A donor at the centre of a square quantum well in a magnetic field

An electron between hard walls at z = 0 and 2.5 has H = ½(p + A)² − 1/r, with r measured from z = 1.25 on the axis, and A = 0.25(−y, x), in effective atomic units. In the continuum, enclose E, the lowest level with L_z = −1 that is even about the midplane, measured from (2/25)π² + 0.25.

Bounds are rounded outwards (lower ones down, upper ones up), with the costs Δ rounded down, and θ and the lowest K up. Percentages come from the printed bounds, and the one after “at most” is rounded up.

With ρ the distance in the plane, 1/r ≤ 1/ρ, and dropping the diamagnetic term gives the two-dimensional level n = 3/2, E ≥ −2/9 − 0.5, the last term being B(L_z − 1)/2.

Subband n is sin(nπz/2.5). The next six subbands of even parity, 3, 5, 7, 9, 11 and 13, cost 8, 24, 48, 80, 120 and 168 times (2/25)π² more than the lowest, or at least Δ = 6.31, 18.9, 37.8, 63.1, 94.7 and 132. Hydrogen's ground state and the diamagnetic inequality give ⟨1/r⟩ ≤ √(2⟨K⟩) for the whole kinetic energy K. The ratio of that bound to K's excess over the threshold falls as K grows. So in the higher subbands it is greatest at their lowest K, about 7.36, where it's √14.72/6.31 ≤ θ = 0.61. So 0.39Δ is left after the attraction. Let V(ρ) be the elements of 1/r from the lowest subband, with V₁ the diagonal one. Keeping that subband alone, the planar well of depth V₁ bounds E from above. Completing a square with each higher subband's remaining cost gives the deeper well W = V₁ + ΣV²/(0.39Δ), which bounds it from below. The table shows three of the V. Its W sums five, unrounded, and charges the rest of the variance to the sixth Δ.
ρ | 1/ρ | V₁ | V to 3 | V to 5 | V to 7 | variance of 1/r | W | 1.27/ρ − 0.266 + 0.03125ρ²
0.1 | 10.0 | 3.86 | −2.0 | 1.2 | −0.82 | 6.8 | 5.77 | 12.4
0.2 | 5.00 | 2.82 | −1.1 | 0.49 | −0.26 | 1.6 | 3.36 | 6.09
0.4 | 2.50 | 1.87 | −0.46 | 0.11 | −0.039 | 0.23 | 1.96 | 2.91
0.6 | 1.67 | 1.40 | −0.23 | 0.025 | −0.0087 | 0.054 | 1.42 | 1.86
0.9 | 1.11 | 1.01 | −0.099 | −3.9e-4 | −0.0025 | 0.0099 | 1.01 | 1.17
1 | 1.00 | 0.923 | −0.078 | −0.0022 | −0.0021 | 0.0061 | 0.925 | 1.04
2 | 0.500 | 0.488 | −0.013 | −0.0017 | −6.0e-4 | 1.7e-4 | 0.488 | 0.494
3 | 0.333 | 0.330 | −0.0041 | −6.7e-4 | −2.3e-4 | 1.8e-5 | 0.330 | 0.439
5 | 0.200 | 0.199 | −9.3e-4 | −1.6e-4 | −5.7e-5 | 8.9e-7 | 0.199 | 0.769
The last column is proved to exceed W, so E ≥ −0.5 + 0.266 − 1.27²/(2·1.5²) ≥ −0.593. The mean squared separation along z is 6.25·(1/12 − 0.5/π²) ≈ 0.204, so far out V₁ ≈ 1/ρ − 0.102/ρ³.

Fine staircases put V₁'s level between −0.49014 and −0.49003, so E ≤ −0.49003. All the V² add up to the variance of 1/r in the lowest subband, so W's sum can stop after a few terms, with the remainder charged to the next Δ:
terms | next Δ | lower | gap/binding | seconds
0 | 6.31 | −0.49252 | 0.51% | 0.6
1 | 18.9 | −0.49236 | 0.48% | 0.5
2 | 37.8 | −0.49234 | 0.47% | 0.6
3 | 63.1 | −0.49234 | 0.47% | 0.5
5 | 132 | −0.49234 | 0.47% | 0.6
So one subband misses at most 0.48% of the binding energy, which is taken at the upper bound. The staircases' own error is 4.8% of the last gap.

The one-subband state has ⟨ρ⟩ ≈ 2.07 and ⟨V₁⟩ ≈ 0.560, and ⟨V²⟩/Δ is 0.0051/6.31 ≈ 8.1e-4 for 3, 3.7e-4/18.9 ≈ 2.0e-5 for 5, 1.1e-4/37.8 ≈ 2.9e-6 for 7, 3.6e-5/63.1 ≈ 5.7e-7 for 9 and 1.7e-5/94.7 ≈ 1.8e-7 for 11 (uncertified).

Scaling the whole geometry, with each E measured from its own subband:
width | θ | lower | upper | gap/binding
0.75 | 0.18 | −0.521370 | −0.521235 | 0.026%
1.5 | 0.37 | −0.509441 | −0.509060 | 0.075%
2 | 0.49 | −0.500650 | −0.499704 | 0.19%
2.5 | 0.61 | −0.49234 | −0.49003 | 0.47%
3 | 0.74 | −0.48626 | −0.48034 | 1.2%